Bounds on the lowest ²Σ⁺ and ⁴Σ⁺ levels of BeHe₂⁵⁺ (line with spacings R and 2R, R = 1 bohr)

Three electrons move in the continuum around fixed nuclei: He(1), Be and He(2) lie on a line in that order, with spacings R and 2R, where R = 1. In atomic units Ĥ = h₁ + h₂ + h₃ + 1/r₁₂ + 1/r₁₃ + 1/r₂₃, with h = −∇²/2 − 2/r_He(1) − 4/r_Be − 2/r_He(2). Energies omit the nuclear repulsion, 8/1 + 8/2 + 4/3 ≈ 13.333. The point group is C∞v, of whose rotations about the z axis only multiples of 45° are used to sort the states. In each of the sectors ²Σ⁺ (totally symmetric) and ⁴Σ⁺, the levels are E₀ ≤ E₁ ≤ …, with each multiplet counted once. Enclose E₀.

Bounds are rounded outwards (lower ones and ρ down, upper ones up). Percentage gaps come from the printed numbers.

The simplest bound unites the centres. With the hydrogen-like g_A = −∇²/2 − 8/r_A, h = (1/4)g_He(1) + (1/2)g_Be + (1/4)g_He(2), so dropping the repulsion and filling each g's shells gives at least −72 for doublets (1s² 2s) and −48 for quartets (1s 2s 2p). The states of h below −1.66 are counted by the eigenvalues above 1 of its Birman–Schwinger kernel. Expanding that in 1950 Sturmians, with a bound on the rest, shows that eigenvalue number 26 is at most 0.988, so there are only 25: 9×σ + 5×π + 2×δ + φ. Gaussian orbitals |i⟩ approximate those, and 6×σ + δ + 3×π more allow for correlation. Bounds on their residuals prove h ≥ Σ eᵢ|i⟩⟨i| − 1.66(1 − P), where P projects on all 39. These are the main ones used below, with their radius about the centre of charge, their mean inverse distance from each kind of centre (which shows where they sit) and their e:

orbital | √⟨r²⟩ | ⟨1/r_He(1)⟩ | ⟨1/r_Be⟩ | ⟨1/r_He(2)⟩ | e
1σ | 0.521 | 1.05 | 3.97 | 0.49 | −11.041
2σ | 1.28 | 2.28 | 1.24 | 0.38 | −6.124
3σ | 1.60 | 0.45 | 0.74 | 1.65 | −4.907
1π | 1.19 | 0.85 | 1.16 | 0.45 | −4.476
4σ | 1.6 | 0.56 | 0.98 | 1.09 | −3.896
5σ | 1.7 | 0.93 | 0.86 | 0.54 | −3.054
6σ | 2.4 | 0.82 | 0.64 | 0.36 | −2.702
1δ | 1.9 | 0.55 | 0.63 | 0.40 | −2.610
1φ | 2.9 | 0.38 | 0.41 | 0.33 | −1.698

Without repulsion a configuration has its bare energy, the sum of its e. Bazley's projection restores part of the repulsion: by Cauchy–Schwarz, 1/r₁₂ is at least the operator that is (Q r₁₂ Q)⁻¹ on a set Q of orbital pairs and 0 elsewhere. One use of it is to split Ĥ into pairs, as half the sum of hᵢ + hⱼ + 2/rᵢⱼ. Each term is then above −15.259 (³Σ⁺) as a triplet and −18.017 (¹Σ⁺) as a singlet. That gives (3/4)(−15.259 − 18.017) ≥ −24.957 for doublets, which have on average 3/2 pairs of each kind, and (3/2)(−15.259) ≥ −22.889 for quartets, whose three pairs are all triplets. With the three projected repulsions kept together, a state with an electron outside P is only known to lie above the other two electrons' bound plus that electron's −1.66. That is a ceiling on the bounds, at −19.956 − 1.66 = −21.616 for doublets and −16.189 − 1.66 = −17.849 for quartets. With all pairs in Q, the sectors with the lowest bounds are:

sector | lowest configuration | bare | configurations | E₀ ≥
²Σ⁺ | (1σ)² 2σ | −11.041 − 11.041 − 6.124 = −28.206 | 2473 | −24.090
²Π | (1σ)² 1π | −11.041 − 11.041 − 4.476 = −26.558 | 3372 | −22.581
²Δ | (1σ)² 1δ | −11.041 − 11.041 − 2.610 = −24.692 | 2411 | ceiling
²Φ | (1σ)² 1φ | −11.041 − 11.041 − 1.698 = −23.780 | 1566 | ceiling
⁴Σ⁺ | 1σ 2σ 3σ | −11.041 − 6.124 − 4.907 = −22.072 | 1028 | −20.094
⁴Π | 1σ 2σ 1π | −11.041 − 6.124 − 4.476 = −21.641 | 1583 | −19.000
⁴Σ⁻ | 1σ (1π)² | −11.041 − 4.476 − 4.476 = −19.993 | 753 | ceiling
⁴Δ | 1σ 2σ 1δ | −11.041 − 6.124 − 2.610 = −19.775 | 1108 | ceiling
⁴Φ | 1σ 2σ 1φ | −11.041 − 6.124 − 1.698 = −18.863 | 715 | ceiling

The next bare energies in ²Σ⁺ are (1σ)² 3σ at −26.989, (1σ)² 4σ at −25.978 and (1σ)² 5σ at −25.136. The next bare energies in ⁴Σ⁺ are 1σ 2σ 4σ at −21.061, 1σ 2σ 5σ at −20.219 and 1σ 2σ 6σ at −19.867. With Q limited to pairs of the lowest orbitals (33 s in all), the ceiling and the first two levels' bounds are:

orbitals | ²Σ⁺ ceiling | E₀ ≥ | E₁ ≥ | ⁴Σ⁺ ceiling | E₀ ≥ | E₁ ≥
2 | −21.899 | −25.147 | −24.524 | −17.940 | −21.188 | −20.177
3 | −21.884 | −24.507 | −24.121 | −17.937 | −20.218 | −20.174
5 | −21.877 | −24.500 | −24.114 | −17.937 | −20.218 | −20.174
7 | −21.840 | −24.442 | −23.950 | −17.920 | −20.187 | −18.963
12 | −21.831 | −24.403 | −23.936 | −17.904 | −20.168 | −18.924
18 | −21.815 | −24.384 | −23.916 | −17.902 | −20.162 | −18.899
25 | −21.814 | −24.379 | −23.913 | −17.899 | −20.158 | −18.894
32 | −21.754 | −24.285 | −23.843 | −17.882 | −20.134 | −18.859
39 | −21.616 | −24.090 | −23.695 | −17.849 | −20.094 | −18.788

For a normalized ψ of K symmetrized correlated Gaussians, λ = ⟨Ĥ⟩ is an upper bound and r = (Ĥ − λ)ψ is the residual. If λ < ρ ≤ E₁, then (Ĥ − E₀)(Ĥ − ρ) ≥ 0, which gives Temple's E₀ ≥ λ − ‖r‖²/(ρ − λ). Even with half its kinetic energy, h is certified to stay above −22. So with T the electrons' kinetic energy and any s > 0, Ĥ + c ≥ (T + s)/2 for c = 66 + s/2. Dividing the product by Ĥ + c discounts the residual's short wavelengths, and gives the weighted bound E₀ ≥ λ − μ(ρ + c)/(ρ − λ) for a certified μ ≥ 2⟨r|(T + s)⁻¹|r⟩. Both norms are rounded up far enough to cover the rounding of λ.

²Σ⁺ has ρ = −23.695, s = 20 and c = 76:

K | λ | ‖r‖² | μ | Temple's bound | weighted bound | seconds
4 | −23.501 | 91.0 | 0.374 | no bound | no bound | 0.2
8 | −23.666 | 71.8 | 0.194 | no bound | no bound | 0.4
16 | −23.766 | 52.6 | 0.0904 | −764.7 | −90.363 | 1.0
32 | −23.810 | 31.0 | 0.0402 | −293.4 | −42.095 | 2.6
64 | −23.829 | 20.1 | 0.0123 | −173.9 | −28.631 | 9.5
128 | −23.834 | 10.1 | 0.00306 | −96.5 | −24.986 | 34
256 | −23.836 | 5.29 | 0.000608 | −61.4 | −24.062 | 140

In the last row ρ − λ = 0.141, so the weighted bound subtracts 0.000608·52.305/0.141 ≤ 0.226.

⁴Σ⁺ has ρ = −18.788, s = 20 and c = 76:

K | λ | ‖r‖² | μ | Temple's bound | weighted bound | seconds
4 | −19.573 | 87.5 | 0.623 | −131.1 | −64.979 | 0.2
8 | −19.843 | 51.4 | 0.244 | −68.6 | −33.075 | 0.4
16 | −19.969 | 43.2 | 0.0942 | −56.6 | −24.533 | 1.1
32 | −20.017 | 25.3 | 0.0324 | −40.7 | −21.526 | 2.9
64 | −20.032 | 13.5 | 0.00945 | −30.9 | −20.467 | 9.5
128 | −20.0366 | 7.10 | 0.00200 | −25.73 | −20.1283 | 33
256 | −20.0374 | 3.56 | 0.000394 | −22.89 | −20.0555 | 130

In the last row ρ − λ = 1.2494, so the weighted bound subtracts 0.000394·57.212/1.2494 ≤ 0.0181.

Here are the lower bounds together. In brackets is each one's gap to the best upper bound, relative to the ionization energy (the ion's ground energy, from a separate trial function, less this level's upper bound: −19.750 + 23.836 = 4.086 for ²Σ⁺) and the mean electron repulsion (1.902 for ⁴Σ⁺).

method | ²Σ⁺ | ⁴Σ⁺
united centres | −72 (1179%) | −48 (1470%)
bare | −28.206 (107%) | −22.072 (107%)
pairs | −24.957 (27%) | −22.889 (150%)
Bazley, 39 orbitals | −24.090 (6.2%) | −20.094 (3.0%)
Temple | −61.4 (919%) | −22.89 (150%)
weighted | −24.062 (5.5%) | −20.0555 (0.95%)
E₀ ∈ | [−24.062, −23.836] | [−20.0555, −20.0374]

⁴Σ⁺ − ²Σ⁺ is in [3.7805, 4.0246], and the first row whose bound on ⁴Σ⁺ proves that order is "bare". Adding at least 13.333 for the centres puts ²Σ⁺ above −10.729, at least 4.868 above separated ground-state Be²⁺ + He⁺ + He²⁺ (at most −(4 − 5/16)² − 2 ≤ −15.597, by a screened 1s² trial function). Adding at least 13.333 for the centres puts ⁴Σ⁺ above −6.723, at least 5.277 above separated ground-state Be³⁺ + He⁺ + He⁺ (−8 − 2 − 2 = −12). The lowest doublet is ²Σ⁺, as the same methods give ²Π ≥ −22.581 and at least −21.616 in every other sector. The lowest quartet is ⁴Σ⁺, as the same methods give ⁴Π ≥ −19.000 and at least −17.849 in every other sector. The last trial functions have these means, which are not bounds (Σ runs over the electrons or their pairs, and equivalent centres are averaged):

state | kinetic energy | r₁₂ | Σ1/rᵢⱼ | Σ1/r_He(1) | Σ1/r_Be | Σ1/r_He(2)
²Σ⁺ | 16.759 | 1.06 | 4.029 | 4.183 | 8.349 | 1.431
⁴Σ⁺ | 13.796 | 1.99 | 1.902 | 3.696 | 5.712 | 2.749